Closed-form bounds for a C₂₀H₁₄ hydrocarbon with four hexagons in the Hubbard model

The molecule is C₂₀H₁₄, with the SMILES C=CC1=C2C(=CC3=CC=CC4=CC=CC2=C43)C=CC1=C. Its 20 carbons, numbered in that order, have one π orbital each, and the 23 bonds are 1–2–…–16, 17–18–19–20, 3–19, 4–15, 5–17, 7–16 and 11–16. The Hamiltonian is H = −t Σ hᵢⱼ + U Σ nᵢ↑nᵢ↓, where hᵢⱼ = Σσ (c†ᵢσ cⱼσ + h.c.) hops along a bond. Here t = 1 and U = 3, so energies are in units of t.

We bracket E₀, the lowest energy of this finite lattice model with 20 π electrons, from the bond graph and its spectrum. Working figures are rounded, while bounds come from interval arithmetic.

Bounds are rounded outwards (lower ones down, upper ones up), and working figures to the nearest. Gaps and percentages come from the printed bounds, and a percentage after “at least” is rounded down.

The graph is bipartite, with the 10 atoms 1, 3, 5, 7, 9, 11, 13, 15, 18 and 20 on one sublattice and 10 on the other, so by Lieb's theorem the ground state has spin 0. Its adjacency matrix A has no zero eigenvalues, and the eigenvalues are ±x, where y = x² solves y¹⁰ − 23y⁹ + 219y⁸ − … + 9 = 0. So x = 2.55213, 2.19309, 1.77303, 1.65370, 1.42964, 1.14849, 1 (twice), 0.63650 and 0.17492. Dropping the repulsion gives E₀ ≥ −2Σx ≥ −27.124.

At half filling the repulsion equals 1.5Σ(nᵢ − 1)². Shared equally among each atom's bonds, it leaves 23 dimers, whose lowest states are singlets at w/2 − √(w²/4 + 4), with w the mean of 3/degree over the two ends.

degrees | bonds | w | energy ≥
1 and 2 | 1 | 9/4 | −1.1697
1 and 3 | 1 | 2 | −1.2361
2 and 2 | 5 | 3/2 | −1.3861
2 and 3 | 9 | 5/4 | −1.4704
3 and 3 | 7 | 1 | −1.5616

These add up to −33.5011, worse than dropping the repulsion. Give each atom all of its repulsion and half of each hop. Its d neighbours act as one orbital with hopping √d/2, so that star's lowest energy is 0.75 − √(0.5625 + d). With two of degree 1, 10 of degree 2 and eight of degree 3, E₀ ≥ −2×0.5000 − 10×0.8508 − 8×1.1375 = −18.6080.

Langer and Mattis's bound splits H − 15 by spin, into two copies of Tσ + 0.75Σsᵢ(nᵢσ − ½), where Tσ is one spin's hopping and sᵢ = 2nᵢ,−σ − 1 = ±1 is conserved. With s the diagonal matrix of those signs, each is at least −½tr√(A² + 0.5625 − 0.75(As + sA)). Changing sign on one sublattice reverses only the last term, so by concavity it can be dropped:
E₀ ≥ 15 − tr√(A² + 0.5625) ≈ 15 − 2(2.6601 + 2.3178 + 1.9251 + 1.8158 + 1.6144 + 1.3717 + 2×1.2500 + 0.9837 + 0.7701) = −16.9174, and the certified bound is E₀ ≥ −16.918.

For upper bounds, let the two spins fill the negative levels of −A with opposite staggered potentials ±Δ. At Δ = 0.9, with ω = √(x² + Δ²), each eigenvalue ±x contributes −x²/ω to the hopping energy and Δ/ω to the total staggered moment.

x | eigenvalues | ω | x²/ω | Δ/ω
2.55213 | 2 | 2.7062 | 2.4068 | 0.3326
2.19309 | 2 | 2.3706 | 2.0289 | 0.3797
1.77303 | 2 | 1.9884 | 1.5810 | 0.4526
1.65370 | 2 | 1.8827 | 1.4526 | 0.4780
1.42964 | 2 | 1.6893 | 1.2099 | 0.5328
1.14849 | 2 | 1.4591 | 0.9040 | 0.6168
1.00000 | 4 | 1.3454 | 0.7433 | 0.6689
0.63650 | 2 | 1.1023 | 0.3675 | 0.8165
0.17492 | 2 | 0.9168 | 0.0334 | 0.9817

The hopping energy is −22.9414, and the moment per atom is m = 0.59285. Each atom's double occupancy is (1 − mᵢ²)/4, and uneven moments only lower the total, so this spin-density wave's repulsion is at most 15(1 − m²) ≈ 9.7279, and E₀ ≤ −13.213. A self-consistent unrestricted determinant reaches −13.312, with |n↑ − n↓| = 0.81 (20), 0.77 (1), 0.63 (6), 0.61 (2, 17, 18), 0.60 (8, 10, 12), 0.59 (14), 0.57 (9), 0.56 (13), 0.52 (3), 0.50 (4), 0.49 (19), 0.47 (5, 15) and 0.46 (7, 11, 16) on the atoms in brackets.

The free determinant Φ can also be mixed with Σ(nᵢ↑ − ½)(nᵢ↓ − ½)Φ. Φ's bond orders pᵢⱼ = (sign A)ᵢⱼ run from 0.437 on 3–19 to 0.875 on 1–2. Before rounding, they have Σp⁴ = 3.592 over all pairs and Σp³ = 5.294 over bonds. By Wick's theorem the new state has norm² v = (20 + 2×3.592)/16 = 1.699, and lies (27.123 + 2×5.294)/(4v) = 5.549 above Φ. This two-state mixture has about −12.123 + 2.7745 − √(2.7745² + 9v), and gives E₀ ≤ −14.143.

A product of singlets puts the six-electron ground state on the hexagons {3, 4, 5, 17, 18, 19} and {7, 8, 9, 10, 11, 16} (at most −4.4333 each) and the two-electron one on 1–2, 12–13 and 14–15 (1.5 − √6.25 = −1.0000 each), and leaves one electron on each of atoms 6 and 20. The other eight bonds average to zero, so E₀ ≤ −11.866.

With the two-state mixture, −16.918 ≤ E₀ ≤ −14.143, a gap of 20% of that state's binding energy from separate atoms. A matrix-product state of bond dimension 200 reaches −15.297, so at least 41% of that gap is on the upper side. The ground state is also a trial state at any other U′, with energy E₀ + (U′ − 3)D, where D = Σ⟨nᵢ↑nᵢ↓⟩. Langer and Mattis's bound is −22.824 at U′ = 1 and −11.158 at U′ = 6.5, so (−11.158 + 15.297)/3.5 ≤ D ≤ (−15.297 + 22.824)/2. The mean double occupancy D/20 therefore lies between 0.059 and 0.189.